Ground-state bootstrap of an anharmonic well in a magnetic field

A spinless particle of unit mass and charge moves in ℝ², with ħ = 1, in a uniform field B = 4 across the plane. H = ½(p − A)² + V, with A = ½B(−y, x) and
  V = 0.5(x² − 2)² + 3y² + x²y².
Bound the ground energy E₀ on both sides.

Bounds, including those on trial energies, are rounded outwards (lower ones down, upper ones up). Widths, growth factors and percentages come from the printed numbers, and keep two significant digits.

Expanded,
  H = 0.5p_x² + 0.5p_y² − 2xp_y + 2yp_x + 0.5x⁴ + x²y² + 5y² + 2.
Means are averaged over the symmetries (x, y) → (−x, −y); y → −y with complex conjugation. The equations of motion are
  i[H, x] = p_x + 2y
  i[H, y] = p_y − 2x
  i[H, p_x] = 2p_y − 2x³ − 2xy²
  i[H, p_y] = −2p_x − 2x²y − 10y
and stationarity gives
  O = xy: ⟨xp_y⟩ + ⟨yp_x⟩ − 2⟨x²⟩ + 2⟨y²⟩ = 0
  O = xp_x: ⟨p_x²⟩ + 2⟨xp_y⟩ + 2⟨yp_x⟩ − 2⟨x⁴⟩ − 2⟨x²y²⟩ = 0
  O = yp_y: ⟨p_y²⟩ − 2⟨xp_y⟩ − 2⟨yp_x⟩ − 2⟨x²y²⟩ − 10⟨y²⟩ = 0
No operator lowers the ground energy, so ⟨O†[H, O]⟩ ≥ 0:
  O = x − iy: −⟨xp_y⟩ + ⟨yp_x⟩ + 2⟨x²⟩ + 2⟨y²⟩ + 1 ≥ 0
  O = p_x + ip_y: −2⟨p_x²⟩ − 2⟨p_y²⟩ + 2⟨x³p_y⟩ − 2⟨x²yp_x⟩ + 2⟨xy²p_y⟩ − 10⟨yp_x⟩ + 4⟨x²⟩ + ⟨y²⟩ + 5 ≥ 0
  O = p_x − ip_y: 2⟨p_x²⟩ + 2⟨p_y²⟩ − 2⟨x³p_y⟩ + 2⟨x²yp_x⟩ − 2⟨xy²p_y⟩ + 10⟨yp_x⟩ + 4⟨x²⟩ + ⟨y²⟩ + 5 ≥ 0
  O = p_x − ix: −⟨p_x²⟩ + 2⟨xp_y⟩ − 2⟨yp_x⟩ − 2⟨x⁴⟩ − 2⟨x²y²⟩ + 3⟨x²⟩ + ⟨y²⟩ + 0.5 ≥ 0
  O = p_y − iy: −⟨p_y²⟩ + 2⟨xp_y⟩ − 2⟨yp_x⟩ − 2⟨x²y²⟩ + ⟨x²⟩ − 10⟨y²⟩ + 5.5 ≥ 0
Products of x and p are Weyl-ordered.

The lowest Landau level and V ≥ 0 give E₀ ≥ 2. With mixed moments, H equals 2.3 + x²y² + Σ v†Gv, where the positive pivots of G's Gaussian elimination show that it is a sum of squares:
  v = (x², 1), G = [0.5, −1.005; −1.005, 2.075], pivots ≈ 0.50, 0.055
    v†Gv = 0.5x⁴ − 2.01x² + 2.075
  v = (p_y, ip_x, iy, x), G = [0.5, −0.419, −1.5, −1; −0.419, 0.5, 1, 0.875; −1.5, 1, 5, 2.94; −1, 0.875, 2.94, 2.01], pivots ≈ 0.50, 0.15, 0.056, 5.4×10⁻⁴
    v†Gv = 0.5p_x² + 0.5p_y² − 2xp_y + 2yp_x + 2.01x² + 5y² − 2.375
So E₀ ≥ 2.3.

By themselves, squares O†O with O above weight 2 add nothing, since their leading terms can't cancel. They count in the rows that impose both ⟨O†O⟩ ≥ 0 and ⟨O†[H, O]⟩ ≥ 0. The weights are 1 for x and y and 2 for each momentum. The table has the least and greatest ⟨H⟩ that the constraints allow, for all O up to a weight, from exactly checked semidefinite duals. The width between them is relative to E₀ − min V ≈ 3.43.

constraints | free moments | lower | upper | width | seconds
squares only | 9 | 2.36 | none | — | 0.06
both, weight 2 | 7 | 2.36 | 3.88 | 0.44 | 0.1
both, weight 3 | 15 | 3.33 | 3.83 | 0.15 | 0.2
both, weight 4 | 24 | 3.4307 | 3.482 | 0.015 | 0.4
both, weight 5 | 39 | 3.432091 | 3.447 | 0.0043 | 1
both, weight 6 | 55 | 3.43210592 | 3.432126 | 5.9×10⁻⁶ | 6
both, weight 7 | 79 | 3.43210596 | 3.43210597 | 2.9×10⁻⁹ | 29

A trial state with 46 oscillator states a mode gives E₀ ≤ 3.43210597. With constraints left out at weight 4, each bound's distance from the opposite end of the best interval, [3.43210596, 3.43210597], grows by the factor in brackets:

restriction | lower | upper
momenta appear in no product | 3.08 (×250) | 3.84 (×8.2)
no product of two momenta | 3.411 (×15) | 3.56 (×2.6)
no O above weight 2 mixes variables | 3.371 (×43) | 3.65 (×4.4)
⟨O†[H, O]⟩ ≥ 0 only to weight 3, stationarity kept | 3.33 (×73) | 3.83 (×8.0)
⟨O†O⟩ only to weight 3 | 3.406 (×19) | 3.61 (×3.6)

With ⟨H⟩ at most the trial state's energy, the constraints bound other means, beside uncertified values.

mean of | certified at weight 4 | an optimum with squares only
L = xp_y − yp_x | [2.454, 2.506] | 3.40
x² + y² | [1.557, 1.579] | 2.12
x² − y² | [1.311, 1.330] | 1.90
(x² + y²)² | [3.455, 3.514] | not fixed

The trial states (x + iy)ᵐ exp(−(x² + y²)/4v) have energies
  m = 0: 0.25/v + 2 + 5v + 2.5v² ≤ 4.350 at v = 0.2
  m = 1: 0.5/v + 10v + 7.5v² ≤ 4.800 at v = 0.2
At B = 0, weight 4 and a trial state put the ground energy in [2.5993, 2.6007], so the diamagnetic shift is in [0.83140, 0.83281]. Keeping the zero-field state adds B²⟨x² + y²⟩/8 ≈ 2.73, which is 230% above the shift's upper bound. In other fields, at weight 4:

B | E₀ | ⟨xp_y − yp_x⟩
2 | [2.854, 2.914] | [0.89, 1.11]
6 | [4.136, 4.194] | [4.00, 4.41]
8 | [4.929, 4.992] | [5.79, 6.26]